Ground-state conditions on ⟨ZZ⟩ for the transverse-field Ising antiferromagnet on a bond-depleted checkerboard lattice, J = (1, 0.5, 0.5, 0.3), h = 1.5

Spins 1/2 with Pauli matrices X, Y, Z sit on an infinite checkerboard lattice with 1/3 of its bonds removed. Its 2D cell has four sites (A, B, C1, C2), and B(0,−1) is B shifted by (0,−1) cells. Each cell's eight bonds form four symmetry classes:
class 1, J₁ = 1: A–C1, A–C2 (making three-site paths)
class 2, J₂ = 0.5: A–B, A–B(0,−1) (making chains)
class 3, J₃ = 0.5: A–C1(−1,0), A–C2(1,0) (making three-site paths)
class 4, J₄ = 0.3: B–C1, B–C2(0,1) (making three-site paths)
H = Σ J ZᵢZⱼ − h Σ Xᵢ counts each bond once, with h = 1.5. Bound z₄, the mean of ⟨ZZ⟩ over the class-4 bonds, from both sides, for every periodic state that has the least energy per site, e.

Bounds and ranges are rounded outwards (lower ends down, upper ends up). Widths and percentages come from the printed numbers.

Let z₁, z₂, z₃, z₄ be the means of ⟨ZZ⟩ over each class and x(A), x(B), x(C) those of ⟨X⟩ over each letter's sites. Then e = 0.5 z₁ + 0.25 z₂ + 0.25 z₃ + 0.15 z₄ − 0.375 x(A) − 0.375 x(B) − 0.75 x(C). A ground state is stationary, ⟨[H, O]⟩ = 0 for any local O. It is also stable, ⟨P†[H, P]⟩ ≥ 0, as no local operator P can lower its energy (Bratteli–Kishimoto–Robinson). Both conditions are linear in the state, so they survive averaging over symmetries.

Call B site 0 and its neighbours A, A(0,1), C1, C2(0,1) sites 1 to 4. Then
  [H, Z₀]/2i = 1.5 Y₀
  [H, Y₀]/2i = −1.5 Z₀ − 0.5 X₀Z₁ − 0.5 X₀Z₂ − 0.3 X₀Z₃ − 0.3 X₀Z₄
For P = aZ₀ + ibY₀, stability reads a²(1.5 x(B)) + 2ab(1.5) + b²(1.5 x(B) − z₂ − 0.6 z₄) ≥ 0 for all real a and b. So x(B) > 0 and, since |⟨ZZ⟩| ≤ 1, the determinant gives 1.5 x(B)² + 1.6 x(B) ≥ 1.5. That alone proves x(B) ≥ 0.600.
Stationarity of Y₀Z₁, with equivalent strings merged, is
  −0.5 x(B) + 1.5 ⟨Y₀Y₁⟩ − 1.5 z₂ − 0.5 ⟨X₀Z₁Z₂⟩ − 0.3 ⟨X₀Z₁Z₃⟩ − 0.3 ⟨X₀Z₁Z₄⟩ = 0.

Any state bounds e from above. These repeat a unit along the given cell vectors, perhaps with commuting or disjoint gates on top, so that interval arithmetic can evaluate them on the infinite lattice.
optimized unit | repeated by | e ≤
four unentangled spins | (1,0) (0,1) | −1.5759
four spins with 8 commuting gates exp(−iθSᶻSᶻ), one a bond, in local axes | (1,0) (0,1) | −1.6146
one 16-site cluster | (3,−1) (1,1) | −1.6159
one 16-site cluster joined by four 4-site gates | (3,−1) (1,1) | −1.6284

The matrix ⟨P†Q⟩ over any list of operators is positive semidefinite in every state. A ground state averaged over symmetries keeps its energy, so entries can be equated under translations and 2 point operations, and many vanish or coincide by spin symmetries and time reversal. Optimizing over the remaining entries, or moments, is a semidefinite program, whose dual certificate is verified in interval arithmetic. Lists are centred on A, B and C1, with 1 included, and reach is the sum of an operator's sites' distances from the centre, in bonds. This positivity uses X, Y, Z to reach 2 (45+45+42); H's own bond strings to reach 4 (22+20+19); other Pauli strings on bonds to reach 2 (64+48+32). Stability uses X, Y, Z to reach 1 (21+15+12); bond strings to reach 1 (54+36+27). The equations come from those short products O of two listed operators whose commutator needs no new moment. Each row minimizes and maximizes z₄, and also e where no trial energy is assumed.
row | constraints | moments | equations | z₄ | width, of the possible 2 | e | seconds for z₄
1 | positivity, and e at most the unentangled state's | 1208 | 0 | −0.325 to 0.437 | 38% | ≥ −1.6419 | 2
2 | positivity, and e at most the best trial state's | 1208 | 0 | −0.142 to 0.204 | 17% | ≥ −1.6419 | 2
3 | positivity and stationarity, with no trial state | 1208 | 36 | −0.774 to 0.771 | 77% | −1.6414 to 1.7061 | 2
4 | row 3, and stability for P on one site | 1208 | 36 | −0.118 to 0.150 | 13% | −1.6414 to −1.5116 | 2
5 | row 3, and stability for sums of one-site operators | 1208 | 36 | −0.068 to 0.123 | 9.6% | −1.6414 to −1.5763 | 2
6 | row 5, with bond strings in those sums | 1440 | 99 | −0.049 to 0.077 | 6.3% | −1.6414 to −1.6148 | 5
7 | row 6 without stationarity | 1440 | 0 | −0.058 to 0.090 | 7.4% | −1.6418 to −1.6135 | 4
8 | row 6, and e at most the best trial state's | 1440 | 99 | −0.045 to 0.076 | 6.1% | ≥ −1.6414 | 6
9 | row 8 with longer lists | 3448 | 438 | −0.036 to 0.064 | 5.0% | ≥ −1.6373 | 47

Row 9 takes X, Y, Z to reach 3 (99+87+84) for positivity and X, Y, Z to reach 2 (45+45+42) for stability. The trial energy alone (row 2) leaves a window of 0.346, stability and stationarity alone (row 6) leave 0.126, and together (row 8) they leave 0.121. With no wavefunction at all, the conditions prove e ≤ −1.6148, which beats the unentangled state but not the best one.

The rows' certificates aren't printed. Row 9 gives the best lower bound on e, and a trial state the best upper one. So −1.6373 ≤ e ≤ −1.6284, which is 0.0525 to 0.0614 below the unentangled state's −1.5759. Diagonalizing 16 sites with periods (2,1) (2,−1) gives an uncertified −1.6356.
The result is −0.036 ≤ z₄ ≤ 0.064, from row 9. The unentangled state has 0.174, which is ruled out, and the best trial state has −0.003. Row 8 also bounds other symmetry-averaged means:
mean | proved range
z₁ | −0.456 to −0.324
z₂ | −0.217 to −0.078
z₃ | −0.398 to −0.196
ZZ on A–A(1,0) (2 steps apart) | 0.087 to 0.482
ZZ on A–B(−1,0) (2 steps apart) | −0.167 to 0.051
ZZ on A–B(1,0) (3 steps apart) | −0.194 to 0.067

At other fields, row 6 needs no trial state to give:
h | z₄ | e | width of e's range, relative to its lower end
0.5 | −0.191 to 0.589 | −0.9673 to −0.6913 | 29%
1 | −0.090 to 0.276 | −1.2453 to −1.1479 | 7.8%
2 | −0.037 to −0.010 | −2.1001 to −2.0925 | 0.36%
2.5 | −0.034 to −0.025 | −2.5787 to −2.5759 | 0.11%
3.5 | −0.029 to −0.027 | −3.5557 to −3.5550 | 0.020%